Density-matrix bounds for CBr as its bond stretches, (9e, 7o)

The bond length is set to r = 1.5, 1.82, 2.2, 2.6, 3.1, 3.6 and 4.6 Å. At each point H is the Coulomb Hamiltonian of 9 electrons in the 7 natural orbitals of a ²B₂ CASSCF/cc-pVDZ solution, with 16 inner orbitals (9 a₁, 1 a₂, 3 b₁, 3 b₂) kept full. This finite model is defined by its integrals in double precision, and its lower bounds say nothing about the continuum.

Orbitals at 1.82 Å (C2v labels; main atomic weights):
1 (b₂): Br 4pπ
2 (b₁): π; Br 4p 88%, C 2p 12%
3 (a₁): σ; Br 4p 47%, C 2s 44%
4 (a₁): σ on C; C 2s 46%, C 2p 37%
5 (b₂): C 2pπ
6 (b₁): π*; C 2p 87%, Br 4p 12%
7 (a₁): σ*; C 2p 50%, Br 4p 34%

E(r) is H's lowest doublet eigenvalue, in millihartree (mEh) from −2610.103 hartree. The correlation energy will mean its depth below Φ, the high-spin determinant of these orbitals with most weight in that state. How do the lower bounds hold up along this path, and what do they prove about its shape?

Energy bounds are rounded outwards (lower ones down, upper ones up). The gaps and percentages that follow come from the printed numbers, and are rounded up where marked ≤.

⟨H⟩ is linear in the one- and two-electron density matrices (the moments), so its minimum under conditions that every state obeys is a lower bound, here certified in interval arithmetic. The minimizing moments are called the optimum. With annihilators a, occupations n = a†a and their total N, ⟨B†B⟩ ≥ 0 for any linear combination B of monomials aa (D), a†a† (Q) or a†a (G). For aaa (T1) or a†aa (T2), the three-electron terms cancel in ⟨B†B + BB†⟩ ≥ 0. With S_z = S = 1/2, the sum rules are ⟨X(N↑ − 5)⟩ = ⟨X(N↓ − 4)⟩ = ⟨XS₊⟩ = 0 for X = 1 or a†a.

Full CI gives the trial state Ψ (²B₂), which is numerically exact, so the gaps below are the lower bounds' own slack.
r | natural occupations | weight of Φ | correlation energy | E ≤
1.5 Å | 1.99 1.98 1.97 1.97 1.01 0.06 0.02 | 0.96 | 52.7 | 31.420
1.82 Å | 1.99 1.97 1.97 1.94 1.01 0.07 0.04 | 0.94 | 58.9 | −58.700
2.2 Å | 1.99 1.97 1.96 1.90 1.01 0.10 0.08 | 0.91 | 68.1 | −40.397
2.6 Å | 1.99 1.95 1.94 1.79 1.01 0.22 0.10 | 0.83 | 83.1 | −3.187
3.1 Å | 2.00 1.95 1.92 1.49 1.00 0.51 0.12 | 0.63 | 115 | 25.507
3.6 Å | 2.00 1.99 1.95 1.22 1.00 0.78 0.05 | 0.49 | 166 | 34.123
4.6 Å | 2.00 2.00 1.95 1.04 1.00 0.96 0.05 | 0.39 | 224 | 36.659
At 3.6 Å and 4.6 Å, Φ is a poor reference. It may lie well above the Hartree–Fock determinant, which would make the relative gaps there look smaller.

Lower bounds, with each gap as a share of the correlation energy:
r | DQ | DQG | DQG+T1 | DQG+T1+T2
1.5 Å | −131.6 (309%) | 27.00 (8.4%) | 28.81 (5.0%) | 31.248 (0.33%)
1.82 Å | −228.4 (288%) | −63.57 (8.3%) | −61.52 (4.8%) | −58.932 (0.39%)
2.2 Å | −222.2 (267%) | −45.57 (7.6%) | −43.56 (4.6%) | −40.565 (0.25%)
2.6 Å | −208 (246%) | −8.82 (6.8%) | −6.76 (4.3%) | −3.302 (0.14%)
3.1 Å | −225 (218%) | 19.08 (5.6%) | 21.46 (3.5%) | 25.455 (0.045%)
3.6 Å | −241 (166%) | 28.44 (3.4%) | 32.188 (1.2%) | 34.114 (0.0054%)
4.6 Å | −275 (139%) | 31.18 (2.4%) | 35.352 (0.58%) | 36.658 (≤ 0.00045%)
mean seconds | 0.09 | 0.2 | 0.3 | 2.4

Next is the DQG optimum, uncertified. An eigenvalue is the least value of a condition's mean square over B with coefficients of norm 1 (– if above −10⁻⁵). At 2.6 Å, 3.1 Å, 3.6 Å and 4.6 Å another doublet is so close that the optimum may resemble a mixture of states.
r | DQG gap | largest difference from Ψ's occupations | T1 eigenvalue | T2 eigenvalue | gap closed by T1
1.5 Å | 4.42 | 0.0096 | −0.0049 | −0.0084 | 41%
1.82 Å | 4.87 | 0.014 | −0.0068 | −0.010 | 42%
2.2 Å | 5.173 | 0.026 | −0.0089 | −0.013 | 39%
2.6 Å | 5.633 | 0.050 | −0.016 | −0.021 | 37%
3.1 Å | 6.427 | 0.083 | −0.018 | −0.033 | 37%
3.6 Å | 5.683 | 0.043 | −0.025 | −0.034 | 66%
4.6 Å | 5.479 | 0.038 | −0.026 | −0.034 | 76%

At 1.82 Å, Ψ has the leading weights |2222100⟩ 0.939, |2220120⟩ 0.015, |2121111⟩ 0.0082 (digits are occupations of that point's natural orbitals, in order). The DQG optimum violates T1, for example on orbitals 2 [π], 3 [σ], 4 [σ on C], 6 [π*] and 7 [σ*]. Take B₁ = a₇↑a₃↑a₂↓ and B₂ = a₆↓a₄↑a₃↑ (braces are anticommutators).
rounded mean of | Ψ | DQG
{B₁†, B₁} = n₂↓n₃↑n₇↑ + (1−n₂↓)(1−n₃↑)(1−n₇↑) = 1 − n₂↓ − n₃↑ − n₇↑ + n₂↓n₃↑ + n₂↓n₇↑ + n₃↑n₇↑ | 0.0112 | 0.0073
{B₂†, B₂} = n₃↑n₄↑n₆↓ + (1−n₃↑)(1−n₄↑)(1−n₆↓) | 0.0070 | 0.0043
{B₁†, B₂} = −[n₃↑ + (1−n₃↑)]a†₂↓a†₇↑a₆↓a₄↑ = −a†₂↓a†₇↑a₆↓a₄↑ | 0.0074 | 0.0074
In the last column the cross term's size exceeds the Cauchy–Schwarz limit √(0.0073×0.0043) = 0.0056. For B = B₁ − B₂, ⟨B†B + BB†⟩ = 0.0073 + 0.0043 − 2×0.0074 = −0.0032, against 0.0034 in Ψ. Alone, this 2×2 block gives E ≥ −63.53, closing 0.8% of the gap.

That optimum also violates T2, for example on orbitals 2 [π], 5 [C 2pπ] and 6 [π*]. For B = a†₅↑a₆↓a₂↓, {B†, B} = n₂↓(1−n₅↑)n₆↓ + (1−n₂↓)n₅↑(1−n₆↓) = n₅↑ − n₂↓n₅↑ + n₂↓n₆↓ − n₅↑n₆↓ has the mean 0.0005 in Ψ, but −0.0016 in that optimum. Alone, this inequality gives E ≥ −63.53, closing 0.8% of the gap.

At 3.1 Å, where the DQG gap is largest in mEh, Ψ has the leading weights |2222100⟩ 0.630, |2220120⟩ 0.155, |2221110⟩ 0.117. The DQG optimum violates T2, for example on orbitals 2 [C 2sσ], 4 [σ], 6 [σ*] and 7 [C 2pπ]. Take B₁ = a†₆↓a₇↓a₂↑ and B₂ = a†₄↓a₇↓a₂↑.
rounded mean of | Ψ | DQG
{B₁†, B₁} = n₂↑(1−n₆↓)n₇↓ + (1−n₂↑)n₆↓(1−n₇↓) = n₆↓ − n₂↑n₆↓ + n₂↑n₇↓ − n₆↓n₇↓ | 0.012 | 0.015
{B₂†, B₂} = n₂↑(1−n₄↓)n₇↓ + (1−n₂↑)n₄↓(1−n₇↓) | 0.011 | −0.004
{B₁†, B₂} = −[n₂↑n₇↓ − (1−n₂↑)(1−n₇↓)]a†₄↓a₆↓ = (1 − n₂↑ − n₇↓)a†₄↓a₆↓ | 0.008 | 0.018
The last column's −0.004 for B₂ is already impossible, and the cross term makes it worse. For B = B₁ − B₂, ⟨B†B + BB†⟩ = 0.015 − 0.004 − 2×0.018 = −0.025, against 0.007 in Ψ. Alone, this 2×2 block gives E ≥ 19.24, closing 2.5% of the gap.

That optimum also violates T1, for example on orbitals 2 [C 2sσ] and 5, 7 [C 2pπ]. For B = a₇↓a₅↓a₂↑, {B†, B} = n₂↑n₅↓n₇↓ + (1−n₂↑)(1−n₅↓)(1−n₇↓) = 1 − n₂↑ − n₅↓ − n₇↓ + n₂↑n₅↓ + n₂↑n₇↓ + n₅↓n₇↓ has the mean 0.003 in Ψ, but −0.007 in that optimum. Alone, this inequality gives E ≥ 19.15, closing 1.1% of the gap.

At 4.6 Å, Ψ has the leading weights |2222100⟩ 0.389, |2220120⟩ 0.346, |2221110⟩ 0.243. The DQG optimum violates T1, for example on orbitals 3 [C 2sσ], 4 [σ], 6 [σ*] and 7 [C 2pπ]. Take B₁ = a₇↓a₄↑a₃↑ and B₂ = a₇↓a₆↑a₃↑.
rounded mean of | Ψ | DQG
{B₁†, B₁} = n₃↑n₄↑n₇↓ + (1−n₃↑)(1−n₄↑)(1−n₇↓) = 1 − n₃↑ − n₄↑ − n₇↓ + n₃↑n₄↑ + n₃↑n₇↓ + n₄↑n₇↓ | 0.000 | −0.003
{B₂†, B₂} = n₃↑n₆↑n₇↓ + (1−n₃↑)(1−n₆↑)(1−n₇↓) | 0.000 | −0.006
{B₁†, B₂} = [n₃↑n₇↓ − (1−n₃↑)(1−n₇↓)]a†₄↑a₆↑ = −(1 − n₃↑ − n₇↓)a†₄↑a₆↑ | 0.000 | −0.015
The last column's −0.006 for B₂ is already impossible, and the cross term makes it worse. For B = B₁ + B₂, ⟨B†B + BB†⟩ = −0.003 − 0.006 − 2×0.015 = −0.039, against 0.000 in Ψ. Alone, this 2×2 block, the better of two tried, gives E ≥ 31.76, closing 11% of the gap.

One point's lower bound and another's upper bound enclose E(4.6 Å) − E(1.82 Å), which the trial energies put at 95.359.
conditions | at least | at most | width over that
DQG | 31.18 − (−58.700) = 89.88 | 36.659 − (−63.57) = 100.229 | 11%
DQG+T1 | 35.352 − (−58.700) = 94.052 | 36.659 − (−61.52) = 98.179 | 4.3%
DQG+T1+T2 | 36.658 − (−58.700) = 95.358 | 36.659 − (−58.932) = 95.591 | 0.24%
DQG proves that 1.82 Å is the lowest of these points in this orbital space, whereas DQ cannot rule out 1.5 Å, 2.2 Å, 2.6 Å, 3.1 Å, 3.6 Å or 4.6 Å.